Two-sided bounds on the three lowest ¹Pᵉ levels of the two-electron ion with Z = 1.25

Two electrons move in continuous space around a fixed nucleus of charge 1.25. In atomic units,
H = p₁²/2 + p₂²/2 − 1.25/r₁ − 1.25/r₂ + 1/r₁₂.
The ¹Pᵉ sector has L = 1, even parity and symmetry in the positions of 1 and 2. It has no s orbitals, so its continuum starts at E∞ = −0.1953125, the 2p energy of the one-electron ion. Enclose its lowest levels E₁ ≤ E₂ ≤ E₃, relative to the binding energies Bₖ = E∞ − Eₖ.

Bounds and the final ranges are rounded outwards (lower ends down, upper ends up). Gaps, shortfalls and percentages come from the printed numbers, unless stated otherwise.

Dropping the repulsion. Removing the positive term 1/r₁₂ lowers every level and leaves the hydrogenic energies −0.78125/n₁² − 0.78125/n₂², of which those with both particles above 2p lie in the continuum. So E₁ ≥ −0.282119 (2p3p), E₂ ≥ −0.244141 (2p4p), E₃ ≥ −0.226563 (2p5p) and E₄ ≥ −0.217014 (2p6p). These products are symmetrized and coupled to L = 1. The radial functions begin 2p ∝ r exp(−0.625r), 3p ∝ r(1 − (5/24)r) exp(−(5/12)r), 4p ∝ r(1 − 0.3125r + 0.0195r²) exp(−0.3125r), 5p ∝ r(1 − 0.375r + 0.0375r² − 0.00104r³) exp(−0.25r) and 6p ∝ r(1 − (5/12)r + (5/96)r² − 0.00241r³ + 3.59e-5r⁴) exp(−(5/24)r).

Bazley's projection. Part of the repulsion can be put back: summed over the lowest j of these states, Cauchy–Schwarz gives 1/r₁₂ ≥ Σ |m⟩(D⁻¹)ₘₙ⟨n| with Dₘₙ = ⟨m|r₁₂|n⟩. For 2p3p, 2p4p, 2p5p and 2p6p,
D ≈ [11.0, −2.72, −1.06, −0.619; −2.72, 19.0, −4.93, −1.93; −1.06, −4.93, 29.6, −7.59; −0.619, −1.93, −7.59, 42.7],
D⁻¹ ≈ [0.0957, 0.0158, 0.00692, 0.00333; 0.0158, 0.0584, 0.0116, 0.00492; 0.00692, 0.0116, 0.0378, 0.00735; 0.00333, 0.00492, 0.00735, 0.0250],
whose diagonal keeps 95%, 91%, 88% and 81% of their mean repulsions 0.101, 0.0640, 0.0431 and 0.0308. Adding such a matrix, unrounded, to the j energies and diagonalizing gives the bounds below, for some of the j tried. States left out keep their energies, and are named in brackets where they set a bound.
j | up to | E₁ ≥ | E₂ ≥ | E₃ ≥ | E₄ ≥
1 | 2p3p | −0.244141 (2p4p) | −0.226563 (2p5p) | −0.217014 (2p6p) | −0.211257 (2p7p)
2 | 2p4p | −0.226563 (2p5p) | −0.217014 (2p6p) | −0.211257 (2p7p) | −0.207520 (2p8p)
3 | 2p5p | −0.217014 (2p6p) | −0.211257 (2p7p) | −0.207520 (2p8p) | −0.204958 (2p9p)
4 | 2p6p | −0.211257 (2p7p) | −0.207520 (2p8p) | −0.204958 (2p9p) | −0.203125 (2p10p)
5 | 2p7p | −0.207520 (2p8p) | −0.204958 (2p9p) | −0.203125 (2p10p) | −0.203096
8 | 2p10p | −0.203096 | −0.201770 (2p11p) | −0.200738 (2p12p) | −0.199936 (2p13p)
17 | 2p19p | −0.203096 | −0.198665 | −0.197266 (2p20p) | −0.197200
18 | 2p20p | −0.203096 | −0.198665 | −0.197200 | −0.197085 (2p21p)
20 | 2p22p | −0.203096 | −0.198665 | −0.197200 | −0.196790 (2p23p)
22 | 2p24p | −0.203096 | −0.198665 | −0.197200 | −0.196563 (2p25p)
23 | 2p25p | −0.203096 | −0.198665 | −0.197200 | −0.196525
28 | 2p30p | −0.203096 | −0.198665 | −0.197200 | −0.196525

Temple and Lehmann. Take the bound on E₄ as ρ = −0.196525. No level lies between E₃ and ρ, so (H − E₃)(H + 0.196525) ≥ 0. Any ψ with ⟨H⟩ < −0.196525 and variance σ² then gives E₃ ≥ ⟨H⟩ − σ²/(−0.196525 − ⟨H⟩). Temple's bound uses the third Rayleigh–Ritz function, and Lehmann's the function that maximizes the right-hand side, among
ψ = AP(Ω) exp(−0.625r₁ − 0.098r₂) + AP(Ω − 2) exp(−0.72r₁ − 0.72r₂) + (1 ↔ 2),
where wⱼ = xⱼ + iyⱼ, A = w₁z₂ − z₁w₂, and each P(n) is any polynomial of degree n in r₁, r₂, r₁₂ (absent for n < 0). For φ = A exp(−0.625r₁ − 0.098r₂), with θᵢ the angle at particle i,
Hφ/φ ≈ −0.20011 − 1.054/r₂ + 1/r₁₂,
[H, r₁₂]φ/φ ≈ −4/r₁₂ + 0.625 cos θ₁ + 0.098 cos θ₂,
so a factor 1 + 0.25r₁₂ cancels φ's pole at r₁₂ = 0. In ψ the exchange term adds a node there, which changes that factor to 1 + (1/6)r₁₂. The table gives the Ritz upper bound, that function's variance, the two lower bounds, and the gap from Lehmann to Ritz.
Ω | terms | Ritz | σ² | Temple | Lehmann | gap/B₃ | seconds
1 | 4 | −0.0629 | 0.00475 | – | – | – | 0.02
2 | 10 | −0.1912 | 3.76e-4 | – | – | – | 0.02
3 | 21 | −0.196664 | 7.32e-6 | −0.250 | −0.1989 | 1.2 | 0.06
4 | 38 | −0.197037 | 6.19e-6 | −0.210 | −0.19790 | 0.47 | 0.1
5 | 63 | −0.197141 | 1.02e-6 | −0.1988 | −0.197219 | 0.042 | 0.3
7 | 142 | −0.1971640 | 5.02e-8 | −0.197243 | −0.1971654 | 7.6e-4 | 1
9 | 270 | −0.197164609 | 9.35e-10 | −0.1971661 | −0.197164629 | 1.1e-5 | 6
Up to Ω = 2 the Ritz value exceeds −0.196525, so no lower bound is given. Interval arithmetic certifies −0.197164629 ≤ E₃ ≤ −0.197164609, and the upper bound gives the scale B₃ ≈ 0.001852.

Uncertified moments of three trial functions for E₃, where a cusp is the mean logarithmic slope of ψ/A at contact:
function | Ritz, Ω = 3 | Lehmann, Ω = 3 (mostly level 2) | Ritz, Ω = 9
⟨r₁⟩ = ⟨r₂⟩ | 33.60 | 33.15 | 51.01
⟨r₁₂⟩ | 63.44 | 62.46 | 98.15
⟨1/r₁₂⟩ | 0.02297 | 0.01822 | 0.01354
cusp in r₁ (Kato's value: −0.625) | −0.6260 | −0.6249 | −0.6250

Level 2. The lower bound on E₃, rounded down, now serves as ρ = −0.19717, with
ψ = AP(Ω) exp(−0.625r₁ − 0.12r₂) + AP(Ω − 2) exp(−0.72r₁ − 0.72r₂) + (1 ↔ 2). Its first term has Hφ/φ ≈ −0.20251 − 1.01/r₂ + 1/r₁₂.
Ω | terms | Ritz | σ² | Temple | Lehmann | gap/B₂ | seconds
1 | 4 | −0.1942 | 3.34e-4 | – | – | – | 0.02
2 | 10 | −0.19835 | 3.78e-6 | −0.2016 | −0.2009 | 0.78 | 0.03
3 | 21 | −0.19852 | 3.077e-6 | −0.2008 | −0.19885 | 0.10 | 0.1
4 | 38 | −0.198573 | 1.53e-7 | −0.19869 | −0.198600 | 0.0083 | 0.2
5 | 63 | −0.1985760 | 6.82e-8 | −0.198625 | −0.1985794 | 0.0010 | 0.5
7 | 142 | −0.198576484 | 5.13e-10 | −0.19857685 | −0.198576539 | 1.7e-5 | 2
9 | 270 | −0.19857648619 | 3.19e-12 | −0.1985764885 | −0.19857648692 | 2.2e-7 | 6
Up to Ω = 1 the Ritz value exceeds −0.19717, so no lower bound is given. So −0.19857648692 ≤ E₂ ≤ −0.19857648619, and the upper bound gives the scale B₂ ≈ 0.003264.

A certificate of 9 terms:
ψ = (r₂ + 0.48r₁₂ − 0.021r₂² − 0.076r₁r₂ − 0.017r₂r₁₂ + 0.075r₁r₁₂ + 0.0026r₁r₂² − 0.0026r₁r₂r₁₂ − 0.000022r₂⁴) A exp(−0.625r₁ − 0.12r₂) + (1 ↔ 2)
has ⟨H⟩ ≈ −0.198544 and σ² ≈ 7.32e-7. Subtracting 7.32e-7/0.001374 gives E₂ ≥ −0.19908, which is 0.15 B₂ short of the upper bound. Refitting without each term in turn, with unrounded coefficients, multiplies the shortfall by 2.3, 2.4, 1.2, 1.9, 2.1, 1.9, 1.7, 1.7, 5.0. With so few terms the bound is still weaker than Bazley's −0.198665.

What mattered for E₂. With the space at Ω = 5 restricted in one way at a time, the unrounded bounds lie this far from the unrounded Ritz value at Ω = 9, in units of B₂:
restriction | terms | Ritz above | Lehmann below
full space | 63 | 1.3e-4 | 8.9e-4
without exp(−0.72r₁ − 0.72r₂) | 56 | 2.9e-4 | 0.0061
no r₁₂ in P | 25 | 0.021 | 0.23
even powers of r₁₂ in P | 39 | 0.0015 | 0.11
P linear in r₁₂ | 42 | 1.3e-4 | 0.0014
P quadratic in r₁₂ | 53 | 1.3e-4 | 9.1e-4
exact cusps for each exponential | 42 | 0.013 | 0.12

Level 1. The lower bound on E₂, rounded down, now serves as ρ = −0.19858, with
ψ = AP(Ω) exp(−0.625r₁ − 0.21r₂) + AP(Ω − 2) exp(−0.72r₁ − 0.72r₂) + (1 ↔ 2). Its first term has Hφ/φ ≈ −0.21736 − 0.83/r₂ + 1/r₁₂.
Ω | terms | Ritz | σ² | Temple | Lehmann | gap/B₁ | seconds
0 | 1 | −0.1938 | 8.44e-4 | – | – | – | 0.02
1 | 4 | −0.2021 | 3.50e-5 | −0.2121 | −0.2076 | 0.74 | 0.02
2 | 10 | −0.20262 | 6.27e-6 | −0.2042 | −0.20294 | 0.043 | 0.04
3 | 21 | −0.202719 | 1.702e-6 | −0.20314 | −0.202759 | 0.0054 | 0.1
5 | 63 | −0.20273321 | 2.59e-8 | −0.2027395 | −0.20273355 | 4.6e-5 | 0.5
7 | 142 | −0.2027333192 | 1.75e-10 | −0.202733362 | −0.2027333223 | 4.2e-7 | 2
9 | 270 | −0.202733319749 | 9.29e-13 | −0.20273331998 | −0.202733319798 | 6.6e-9 | 5
Up to Ω = 0 the Ritz value exceeds −0.19858, so no lower bound is given. At Ω = 2, by the unrounded values, Lehmann gives up about 9.6e-5 in ⟨H⟩ to cut σ² from 6.27e-6 to 1.60e-6. So −0.202733319798 ≤ E₁ ≤ −0.202733319749, and the upper bound gives the scale B₁ ≈ 0.007421.

A certificate of 8 terms:
ψ = (1 − 0.57r₂ − 0.22r₁ − 0.25r₁₂ + 0.067r₁r₂ − 0.046r₁r₁₂ − 0.0015r₂³ − 0.00046r₁r₂r₁₂) A exp(−0.625r₁ − 0.21r₂) + (1 ↔ 2)
has ⟨H⟩ ≈ −0.2026765 and σ² ≈ 4.81e-7. Subtracting 4.81e-7/0.0040965 gives E₁ ≥ −0.202794, which is 0.0082 B₁ short of the upper bound. Refitted without each term in turn, the shortfall grows by factors of 2.7, 16, 2.9, 41, 21, 14, 32, 1.7.

Lehmann's bound on E₁ at Ω = 5, with other proved values of ρ, each rounded down, and its shortfall from the upper bound −0.202733319749:
level that ρ bounds, and how | ρ | E₁ ≥ | shortfall/B₁
E₂, Bazley, j = 8 | −0.20177 | −0.2027359 | 3.5e-4
E₂, Bazley, j = 28 | −0.19867 | −0.20273358 | 3.5e-5
E₂, as above | −0.19858 | −0.20273355 | 3.1e-5

Bazley's slack. At j = 28, with an eigenvector of about 0.733 2p4p − 0.575 2p3p − 0.355 2p5p + 0.083 2p6p + …, the bound E₁ ≥ −0.203096 falls short of the best upper bound by 0.049 B₁. By the unrounded bounds, adding the single state 3p4p recovers 1.6% of the shortfall and 3d4d 62%. These gains needn't add, and these states together recover 62%.

What follows. Far out, the outer electron feels −0.25/r, so B = 0.03125/ν² defines an effective quantum number ν. One unit of energy is about 27.211 eV, and the approximate values come from the lower ends. The last 3 columns show how far each lower bound falls short of the best upper one, divided by that level's scale.
k | Bₖ | ≈ Bₖ in eV | ν | no repulsion | Bazley | Lehmann
1 | 0.007420819749 to 0.007420819798 | 0.202 | 2.052 to 2.053 | 11 | 0.049 | 6.6e-9
2 | 0.00326398619 to 0.00326398692 | 0.0888 | 3.094 to 3.095 | 14 | 0.027 | 2.2e-7
3 | 0.001852109 to 0.001852129 | 0.0504 | 4.107 to 4.108 | 16 | 0.019 | 1.1e-5